Exactly solvable pieces for the SU(3) Heisenberg model on the triangle-decorated Shastry–Sutherland lattice, J = (2/3, 1/3, 3/4, 1, 2/3)

SU(3) spins, each with three colours, sit on the infinite Shastry–Sutherland lattice with an extra site joined to both ends of every bond. Its 2D cell has 14 sites (A1 to A4, B1 to B8, C1, C2), and A2(0,1) is A2 shifted by (0,1) cells. Each cell's 30 bonds form five symmetry classes:
class 1, J₁ = 2/3: A1–A2, A1–A2(0,1), A1–A3, A1–A3(−1,0), A2–A4, A2–A4(−1,0), A3–A4, A3–A4(0,1) (original bonds, making a connected net)
class 2, J₂ = 1/3: A1–B2, A1–B3, A2–B1, A2–B5, A3–B7, A3–B8, A4–B4(1,0), A4–B6 (making three-site paths)
class 3, J₃ = 3/4: A1–B5, A1–B8, A2–B3(0,−1), A2–B4, A3–B2(1,0), A3–B6(0,1), A4–B1, A4–B7 (making three-site paths)
class 4, J₄ = 1: A1–A4(−1,1), A2–A3 (original bonds, making dimers)
class 5, J₅ = 2/3: A1–C2, A2–C1, A3–C1, A4–C2(1,−1) (making three-site paths)
H = Σ J Pᵢⱼ counts each bond once, and Pᵢⱼ swaps two sites' colours. Bound the ground-state energy per site, e.

Decimal bounds are rounded outwards (lower ones down, upper ones up). Gaps and percentages come from the printed numbers.

Let pₖ be the mean of ⟨P⟩ over class k. The classes have 4/7, 4/7, 4/7, 1/7 and 2/7 bonds per site, so e = (8/21)p₁ + (4/21)p₂ + (3/7)p₃ + (1/7)p₄ + (4/21)p₅. An operator inequality on a small piece, averaged over its symmetry copies, constrains p₁, p₂, p₃, p₄ and p₅ in any state. Minimizing e under such constraints gives a lower bound. A piece's sites are numbered as listed. The sum C of all swaps within a set equals Σ (column − row) over the boxes of its Young diagram, which has at most three rows, and subsets' diagrams combine by the Littlewood–Richardson rule. Diagrams are given by row lengths, in the order of the C terms.

Single bonds allow −1 ≤ p₁, p₂, p₃, p₄, p₅ ≤ 1, so e ≥ −4/3, with the optimum p = (−1, −1, −1, −1, −1).

Stars.
(a) On the four-arm star {A1, B5, B8, C2, A4(−1,1)}, P₁₂+P₁₃+P₁₄+P₁₅ = C(1…5) − C(2…5) has minimum −2, at [2,2,1] [2,2] (C = −2, 0) and [3,1,1] [3,1] (C = 0, 2), and next −1, at [4,1] [4] (C = 5, 6). Its bonds 1–2, 1–3 (class 3), 1–5 (class 4) and 1–4 (class 5) give 2p₃ + p₄ + p₅ ≥ −2, which the last optimum's −4 violates.
(b) On the six-arm star {A1, B2, B3, B5, B8, C2, A4(−1,1)}, P₁₂+P₁₃+P₁₄+P₁₅+P₁₆+P₁₇ = C(1…7) − C(2…7) has minimum −2, at [3,3,1] [3,3] (C = 1, 3), [4,2,1] [4,2] (C = 3, 5) and [5,1,1] [5,1] (C = 7, 9), and next −1. Its bonds 1–2, 1–3 (class 2), 1–4, 1–5 (class 3), 1–7 (class 4) and 1–6 (class 5) give 2p₂ + 2p₃ + p₄ + p₅ ≥ −2, which the last optimum's −6 violates.
(c) On the seven-arm star {A1, A2, A3, B5, B8, C2, A2(0,1), A3(−1,0)}, P₁₂+P₁₃+P₁₄+P₁₅+P₁₆+P₁₇+P₁₈ = C(1…8) − C(2…8) has minimum −2, at [4,3,1] [4,3] (C = 4, 6), [5,2,1] [5,2] (C = 7, 9) and [6,1,1] [6,1] (C = 12, 14), and next −1. Its bonds 1–2, 1–3, 1–7, 1–8 (class 1), 1–4, 1–5 (class 3) and 1–6 (class 5) give 4p₁ + 2p₃ + p₅ ≥ −2, which the last optimum's −7 violates.
(d) The seven-arm star {A1, A2, A3, B5, B8, A2(0,1), A3(−1,0), A4(−1,1)} has the levels of (c). Its bonds 1–2, 1–3, 1–6, 1–7 (class 1), 1–4, 1–5 (class 3) and 1–8 (class 4) give 4p₁ + 2p₃ + p₄ ≥ −2, which the last optimum's −7 violates.
By (a), (b), (c) and (d), e = (1/42)(2p₃ + p₄ + p₅) + (2/21)(2p₂ + 2p₃ + p₄ + p₅) + (1/14)(4p₁ + 2p₃ + p₅) + (1/42)(4p₁ + 2p₃ + p₄) ≥ −1/21 − 4/21 − 1/7 − 1/21 = −3/7, now at p = (0, 0, −1, 0, 0).

Simplices gain nothing, as p = (0, 0, −1, 0, 0) still satisfies all 3 inequalities kept for these pieces, which aren't listed here.

Complete multipartite pieces.
(e) On the square {A1, A2, A3, B5} (opposite corners first), P₁₃+P₁₄+P₂₃+P₂₄ = C(1…4) − C(3,4) − C(1,2) has minimum −2, at [2,1,1] [2] [1,1] (C = −2, 1, −1) and [2,2] [2] [2] (C = 0, 1, 1), up to swapping like groups of sites, and next 0, for example at [2,1,1] [1,1] [1,1] (C = −2, −1, −1). Its bonds 1–3 (class 1), 2–4 (class 2), 1–4 (class 3) and 2–3 (class 4) give p₁ + p₂ + p₃ + p₄ ≥ −2, which the last optimum's −1 satisfies.
They gain nothing, as p = (0, 0, −1, 0, 0) still satisfies all 4 inequalities kept for these pieces. The others aren't listed here.

Pieces with weighted inner bonds gain nothing, as p = (0, 0, −1, 0, 0) still satisfies all 208 inequalities kept for these pieces, which aren't listed here.

Trial states give upper bounds.
A group of n sites, antisymmetrized in n colours, has P = −1 inside. Between groups of n and m sites with s colours in common, ⟨P⟩ = s/(nm).
Colour {A1, C2, A4(−1,1)} with 1,2,3, {A2, A3, C1} with 1,2,3, {B1} with 1, {B2} with 1, {B3} with 1, {B4} with 1, {B5} with 1, {B6} with 1, {B7} with 1 and {B8} with 1, and repeat in every cell. Then p₁ = 1/3, p₂ = 1/3, p₃ = 1/3, p₄ = −1 and p₅ = −1, so e ≤ 0.
Random colours have e = 4/9, and the trial state gains 4/9 on that.

Each row keeps the pieces above it, except in the last column. Gaps run from the exact fractions above to the 0 of the trial state, relative to that gain.
pieces added | inequalities kept for these pieces (the strongest for each left side) | e ≥ | gap | e ≥ from these and single bonds
single bonds | 10 | −1.3334 | 300% | −1.3334
stars | 78 | −0.4286 | 96% | −0.4286
simplices | 3 | −0.4286 | 96% | −1.3334
complete multipartite pieces | 4 | −0.4286 | 96% | −0.8334
pieces with weighted inner bonds | 208 | −0.4286 | 96% | −0.7438
The last column also rests on:
  4p₁ ≥ −2, from equal weights on the square {A1, A4, A2, A3} (opposite corners first)
  2p₁ + 2p₅ ≥ −2, from equal weights on the square {A1, C1, A2, A3} (opposite corners first)
  −p₁ + 2p₂ + 2p₃ ≥ −3, from weights 2 (1–2, 1–3) and −1 (2–3) on the triangle {B1, A2, A4}
  2p₁ + 2p₂ + p₃ + 2p₄ + p₅ ≥ −4, from weights 2 (3–4, 3–5) and 1 (1–2, 1–3, 1–4, 1–5) on the 5-site piece {A1, C2, A2, A3, B5}
  3p₁ + p₃ + p₄ + 3p₅ ≥ −4, from weights 2 (3–4, 3–5) and 1 (1–2, 1–3, 1–4, 1–5) on the 5-site piece {A1, B5, A4(−1,1), C2, A2(0,1)}
  6p₁ + 2p₃ + p₄ + p₅ ≥ −3, from weights 1 (1–2, 1–3, 1–4, 1–5, 1–6, 1–7, 1–8, 1–9, 7–8, 7–9) on the 9-site piece {A1, A2, A3, B5, B8, C2, A4(−1,1), A2(0,1), A3(−1,0)}
  for complete multipartite pieces, e = (1/21)p₂ + (2/7)p₃ + (1/7)(p₁ + p₂ + p₃ + p₄) + (1/84)(4p₁) + (2/21)(2p₁ + 2p₅) ≥ −1/21 − 2/7 − 2/7 − 1/42 − 4/21 = −5/6
  for pieces with weighted inner bonds, e = (61/441)p₃ + (29/441)(−p₁ + 2p₂ + 2p₃) + (13/441)(2p₁ + 2p₂ + p₃ + 2p₄ + p₅) + (17/441)(3p₁ + p₃ + p₄ + 3p₅) + (20/441)(6p₁ + 2p₃ + p₄ + p₅) ≥ −61/441 − 29/147 − 52/441 − 68/441 − 20/147 = −328/441
Of the inequalities kept in all rows together, 282 aren't printed above, as no bound in the table needs them.

So −0.4286 ≤ e ≤ 0.0000. The trial state leaves slack 2/3 in (a), 4/3 in (b), 3 in (c) and 3 in (d). Multiplied by 1/42, 2/21, 1/14 and 1/42, that is 3.7%, 29.6%, 50.0% and 16.7% of the gap of 3/7.

Varying J₅ alone also uses:
  2p₂ + 2p₃ + p₄ ≥ −2, from equal weights on the five-arm star {A1, B2, B3, B5, B8, A4(−1,1)}
  4p₁ + 2p₃ ≥ −2, from equal weights on the six-arm star {A1, A2, A3, B5, B8, A2(0,1), A3(−1,0)}
  4p₁ + 2p₃ + p₄ + p₅ ≥ −2, from equal weights on the eight-arm star {A1, A2, A3, B5, B8, C2, A2(0,1), A3(−1,0), A4(−1,1)}
  −p₄ + 4p₅ ≥ −3, from weights 2 (1–2, 1–3) and −1 (2–3) on the triangle {C1, A2, A3}
The bound is then a broken line:
J₅ | optimal p | e ≥
0 to 3/4 | (0, 0, −1, 0, 0) | −3/7
3/4 to 7/4 | (0, 0, −5/8, 0, −3/4) | −15/56 − (3/14)J₅
7/4 to 2 | (0, 0, 0, −1, −1) | −1/7 − (2/7)J₅